Gap of an Ising-like XXZ ferromagnet on the square bilayer

Spins ½ sit on the square bilayer (each site has 4 in-plane bonds and 1 interlayer bond). H sums a term h over the bonds: P + 2Q on in-plane bonds and (1/2)P + Q on interlayer bonds, where P projects on |↑↑⟩ − |↓↓⟩ and Q on the singlet. Bound the least nonzero level Δ in the limit of large tori.

All bounds are rounded outwards (lower ones down, upper ones up). The percentage width comes from the printed bounds.

In Pauli matrices, h = 3/4 − (3/4)XX′ − (1/4)YY′ − (1/4)ZZ′ on in-plane bonds and h = 3/8 − (3/8)XX′ − (1/8)YY′ − (1/8)ZZ′ on interlayer bonds. The two uniform products of |↑⟩ ± |↓⟩ have zero energy, and overlap by 0 per site.

Upper bounds. Call one ground state's spin 0 and the orthogonal spin 1. Then h on in-plane bonds gives 01 the energy 3/2, with amplitude −1/2 for 01 ↔ 10; h on interlayer bonds gives 01 the energy 3/4, with amplitude −1/4 for 01 ↔ 10. Waves of a few flips become orthogonal to both ground states on large tori. One flip spread evenly over all sites costs 4 × 1 + 1 × 1/2 = 9/2.

Lower bounds come from H² ≥ γH. In H², products of disjoint bonds are ≥ 0, and adjacent ones obey {h,h′} ≥ −c(h + h′), with c set by the worse parity sector of three spins:
in-plane then in-plane, on ↑↑↑, ↓↓↑, ↓↑↓, ↑↓↓: h + h′ = [[2,−1,0,−1], [−1,3,−2,0], [0,−2,4,−2], [−1,0,−2,3]]/2, {h,h′} = [[2,−3,4,−3], [−3,4,−6,5], [4,−6,8,−6], [−3,5,−6,4]]/4, c = 1/6
in-plane then interlayer, on ↑↑↑, ↓↓↑, ↓↑↓, ↑↓↓: h + h′ = [[3,−2,0,−1], [−2,4,−2,0], [0,−2,6,−4], [−1,0,−4,5]]/4, {h,h′} = [[2,−3,4,−3], [−3,4,−6,5], [4,−6,8,−6], [−3,5,−6,4]]/8, c = (−16 + √418)/36 ≤ 0.124
Also h ≤ h² ≤ 2h on in-plane bonds and (1/2)h ≤ h² ≤ h on interlayer bonds. So the weakest bonds, the interlayer ones, are left with γ = 1/2 − 8 × 0.124 ≈ −0.49, which proves nothing.

Knabe's argument squares the star of bonds at each site, which counts each adjacent pair once and each h² twice. The star of 5 has gap ≥ 0.736 (a root of 4x³ − 36x² + 61x − 27). Then the weakest bonds, the in-plane ones, are left with γ = 0.736 + 0.736 − 2 ≈ −0.53, which proves nothing.
The squares of bonds have gap 2 or ≥ 1.399 (a root of 2x³ − 18x² + 47x − 36). Square each instead, correct the count of h², and pay c for the adjacent pairs left over. Then the weakest bonds, the in-plane ones, are left with γ = 2 × 2 + 1 × 1.399 − 4 − 2 × 1/6, and Δ ≥ 1.06.

A semidefinite program instead splits H² − γH, sharing out its nearby products and each P and Q among clusters so that every cluster's operator is ≥ 0:
clusters added | shapes so far | unknown weights | Δ ≥ | seconds
three connected sites | 3 | 8 | 0.146 | 0.02
a site with its neighbours and all their mutual bonds | 4 | 15 | 0.656 | 0.04
loops of 4 sites | 6 | 26 | 3.48 | 0.07
all connected sets of 4 | 16 | 95 | 3.49 | 0.3
all connected sets of 5 | 51 | 533 | 3.71 | 2
two loops with a common bond, up to 7 sites | 55 | 598 | 4.49995 | 1
Without the products of disjoint bonds, the last row would give 0.686.

So 4.49995 ≤ Δ ≤ 9/2, a width of 0.0011% of the upper bound.